Ising model on the tetragonal hyperhoneycomb net, with J₁, J₁′, J₂, J₂′, J₂″ and J₃′

The infinite tetragonal hyperhoneycomb net has sites (0,1,−1), (0,0,0), (0,0,2), (1,0,3), repeated with periods (2,0,0), (0,2,0) and (1,1,6), with metric R² = 3x² + 3y² + z². Each site has a spin σ = ±1, and H = Σ J σᵢσⱼ, counting each pair once, with couplings labelled by symmetry class.

class | R² | example | pairs per site
1 | 4 | (0,1,−1) to (0,0,0), Δz = ±1 | 1
1′ | 4 | (0,0,0) to (0,0,2), Δz = ±2 | 1/2
2 | 12 | (0,0,0) to (1,0,3), Δz = ±3 | 2
2′ | 12 | (0,0,0) to (0,2,0), ends share 1 class-1 neighbour | 1
2″ | 12 | (0,0,0) to (2,0,0) | 1
3′ | 16 | (2,1,−1) to (0,0,0), Δz = ±1 | 2

Bound the ground-state energy per site, E₀, for (J₁, J₁′, J₂, J₂′, J₂″, J₃′) = (−10, −9, −5, 3, 4, 2), (3, 1, −1, 2, 2, −1), (3, 3, 1, 1, 2, 1) and (−4, −1, 1, −1, 1, 1).

With spatial averages C = ⟨σᵢσⱼ⟩, the energy per site is E = J₁C₁ + (1/2)J₁′C₁′ + 2J₂C₂ + J₂′C₂′ + J₂″C₂″ + 2J₃′C₃′. An inequality that holds in every state of a small cluster can be averaged over all the cluster's symmetry images. That makes it a linear constraint on these moments in any configuration, periodic or not. Below, a, b, c, … are the values on a cluster's sites, in order, and brackets give the classes of their pairs. Each step adds a constraint that the last optimum violates, and minimizes E again. The steps were picked from a wider search, with the final certificate known.

For (−10, −9, −5, 3, 4, 2), E = −10C₁ − (9/2)C₁′ − 10C₂ + 3C₂′ + 4C₂″ + 4C₃′. Term by term, E ≥ −71/2 at the moments (C₁, C₁′, C₂, C₂′, C₂″, C₃′) = (1, 1, 1, −1, −1, −1).
On the equilateral triangle a (0,0,0), b (2,0,0), c (1,0,3) [ac, bc in class 2; ab in 2″], ⟨(a+b−c)²⟩ = 3 − 4C₂ + 2C₂″ ≥ 1, as the sum is odd, so L₁ = 1 − 2C₂ + C₂″ ≥ 0. It was −2 at the last optimum; now linear programming gives E ≥ −55/2 at (1, 1, 1, −1, 1, −1).
On the triangle a (0,1,−1), b (0,0,0), c (0,2,0) [ab, ac in 1; bc in 2′], (b+c−a)² ≥ 1 gives L₂ = 1 − 2C₁ + C₂′ ≥ 0. It was −2; now E ≥ −43/2 at (1, 1, 1, 1, 1, −1).
On (0,1,−1), (0,0,0), (2,0,0) [ab in 1; bc in 2″; ac in 3′], (a−b+c)² ≥ 1 gives L₃ = 1 − C₁ − C₂″ + C₃′ ≥ 0. It was −2; now E ≥ −39/2 at (1, 1, 0, 1, −1, −1).
On (0,1,−1), (0,0,0), (0,0,2) [ab in 1; bc in 1′; ac in 2], (a−b+c)² ≥ 1 gives L₄ = 1 − C₁ − C₁′ + C₂ ≥ 0. It was −1; now E ≥ −35/2 at (1/3, 1, 1/3, −1/3, −1/3, −1).
On (2,1,−1), (0,0,0), (0,2,0) [bc in 2′; ab, ac in 3′], (a+b+c)² ≥ 1 gives L₅ = 1 + C₂′ + 2C₃′ ≥ 0. It was −4/3; now E ≥ −33/2 at (1/2, 1, 1/2, 0, 0, −1/2).
The certificate is E + 33/2 = (13/2)L₁ + (9/4)L₂ + (5/2)L₃ + 3L₄ + (3/4)L₅ + (3/2)(1 − C₁′), in which no term is negative. From above, a search of periodic cells suggests σ = −1 only where 2x + z ≡ 0, 2, 5, 7 mod 8 (8-site cell). Per cell 2 of 8, 0 of 4, 4 of 16, 4 of 8, 4 of 8 and 12 of 16 pairs are antiparallel, which matches the optimum, so E₀ = −33/2.
Relative to the ordering energy (a uniformly random configuration’s energy minus this one’s), 33/2, the gap went 115%, 67%, 30%, 18%, 6.1%, 0, and dropping one constraint reopens it to 79% (L₁), 23% (L₂), 30% (L₃), 18% (L₄) or 6.1% (L₅). For general couplings the multipliers are (2J₂″ + 2J₃′ − J₁ − 2J₂ − 2J₂′)/4 on L₁, (6J₂′ − J₁ − 2J₂ − 2J₂″ − 6J₃′)/8 on L₂, (2J₃′ − J₁ − 2J₂ − 2J₂′ − 2J₂″)/4 on L₃, (2J₂ + 2J₂″ + 2J₃′ − J₁ − 2J₂′)/2 on L₄, (J₁ + 2J₂ + 2J₂′ + 2J₂″ + 6J₃′)/8 on L₅ and (J₁ − J₁′ − 2J₂ + 2J₂′ − 2J₂″ − 2J₃′)/2 on (1 − C₁′). Varying J₂ alone, the proof holds for −8 ≤ J₂ ≤ −7/2. Below −8 the structure is beaten by σ = +1 everywhere, with moments (1, 1, 1, 1, 1, 1). Above −7/2 it is beaten by σ = −1 only at (0,1,−1), (0,0,0), (0,2,0), (0,0,2), (2,0,2), (1,0,3), (3,0,3), (1,0,5), with periods (1,1,6), (4,0,0), (0,4,0) (16-site cell), with moments (1, 0, 0, 1, −1, −1).

For (3, 1, −1, 2, 2, −1), E = 3C₁ + (1/2)C₁′ − 2C₂ + 2C₂′ + 2C₂″ − 2C₃′. With L₁ to L₅, E ≥ −19/2 at (−1, −1, 0, −1, −1, 1).
On the sites of L₂, (a+b+c)² ≥ 1 gives L₆ = 1 + 2C₁ + C₂′ ≥ 0. It was −2; now E ≥ −13/2 at (0, −1, 0, −1, −1, 1).
On the sites of L₅, (b+c−a)² ≥ 1 gives L₇ = 1 + C₂′ − 2C₃′ ≥ 0. It was −2; now E ≥ −11/2 at (−1, −1, 0, 1, −1, 1).
On the sites of L₄, (a+b+c)² ≥ 1 gives L₈ = 1 + C₁ + C₁′ + C₂ ≥ 0. It was −1; now E ≥ −5 at (−1, 0, 0, 1, −1, 1).
The certificate is E + 5 = (5/4)L₁ + (5/4)L₆ + (3/4)L₇ + (1/2)L₈ + (3/4)(1 + C₂″) + (1/2)(1 − C₃′). Take σ = −1 only at (2,1,−1), (0,0,0), (0,2,0), (0,0,2), (2,0,2), (1,2,3), (3,2,3), (3,0,5), with periods (1,1,6), (4,0,0), (0,4,0) (16-site cell). Per cell 16 of 16, 4 of 8, 16 of 32, 0 of 16, 16 of 16 and 0 of 32 pairs are antiparallel, which matches the optimum, so E₀ = −5.
Relative to the ordering energy, 5, the gap went 90%, 30%, 10%, 0, and dropping one constraint reopens it to 50% (L₁), 40% (L₆), 30% (L₇) or 10% (L₈). The simpler choice of σ = −1 only where x + y + z ≡ 0 mod 4 (8-site cell) has moments (0, −1, 0, −1, −1, 0), so the certificate's nonzero term is 1 − C₃′ = 1, and it lies (1/2)·1 = 1/2 above the lower bound.

For (3, 3, 1, 1, 2, 1), E = 3C₁ + (3/2)C₁′ + 2C₂ + C₂′ + 2C₂″ + 2C₃′. With L₁ to L₈, E ≥ −13/2 at (−1, 1, −1, 1, −1, −1).
On the sites of L₃, (a+b+c)² ≥ 1 gives L₉ = 1 + C₁ + C₂″ + C₃′ ≥ 0. It was −2; now E ≥ −5 at (0, 0, −1, −1, −1, 0).
On (0,1,−3), (0,0,0), (0,2,0) [ab, ac in 2; bc in 2′], (a+b+c)² ≥ 1 gives L₁₀ = 1 + 2C₂ + C₂′ ≥ 0. It was −2; now E ≥ −9/2 at (0, −1, 0, −1, −1, 0).
The certificate is E + 9/2 = (1/2)L₅ + (1/4)L₆ + (3/2)L₈ + L₉ + (1/4)L₁₀ + (1 + C₂″). Take σ = −1 only where x + y + z ≡ 0 mod 4 (8-site cell). Per cell 4 of 8, 4 of 4, 8 of 16, 8 of 8, 8 of 8 and 8 of 16 pairs are antiparallel, which matches the optimum, so E₀ = −9/2.
Relative to the ordering energy, 9/2, the gap went 44%, 11%, 0, and dropping one constraint reopens it to 22% (L₈), 44% (L₉) or 11% (L₁₀). Dropping just L₅ or L₆ costs nothing. As C₁′ = −1 + (1/2)L₅ + L₈ − L₉ − (1/2)L₁₀ + (1 + C₂″), and C₁′ ≥ −1 always, any configuration within ε of E₀ has −1 ≤ C₁′ ≤ −1 + ε.

For (−4, −1, 1, −1, 1, 1), E = −4C₁ − (1/2)C₁′ + 2C₂ − C₂′ + C₂″ + 2C₃′. With L₁ to L₁₀, E ≥ −19/2 at (1, −1, −1, 1, −1, −1).
On the sites of L₁, (a+b+c)² ≥ 1 gives L₁₁ = 1 + 2C₂ + C₂″ ≥ 0. It was −2; now E ≥ −8 at (1, 0, 0, 1, −1, −1).
The certificate is E + 8 = (1/2)L₄ + (3/4)L₁₁ + (7/2)(1 − C₁) + (1 − C₂′) + (1/4)(1 + C₂″) + 2(1 + C₃′). Take σ = −1 only at (0,1,−1), (0,0,0), (0,2,0), (0,0,2), (2,0,2), (1,0,3), (3,0,3), (1,0,5), with periods (1,1,6), (4,0,0), (0,4,0) (16-site cell). Per cell 0 of 16, 4 of 8, 16 of 32, 0 of 16, 16 of 16 and 32 of 32 pairs are antiparallel, which matches the optimum, so E₀ = −8.
Relative to the ordering energy, 8, the gap went 19%, 0, and dropping one constraint reopens it to 6.3% (L₄) or 19% (L₁₁). For general couplings the multipliers are −J₁′/2 on L₄, (J₁′ + 4J₂)/4 on L₁₁, (J₁′ − 2J₁)/2 on (1 − C₁), −J₂′ on (1 − C₂′), (4J₂″ − J₁′ − 4J₂)/4 on (1 + C₂″) and 2J₃′ on (1 + C₃′). Varying J₁′ alone, the proof holds for −4 ≤ J₁′ ≤ 0.

The searches whose results were kept took under 0.01 s, with candidate clusters and inequalities already listed.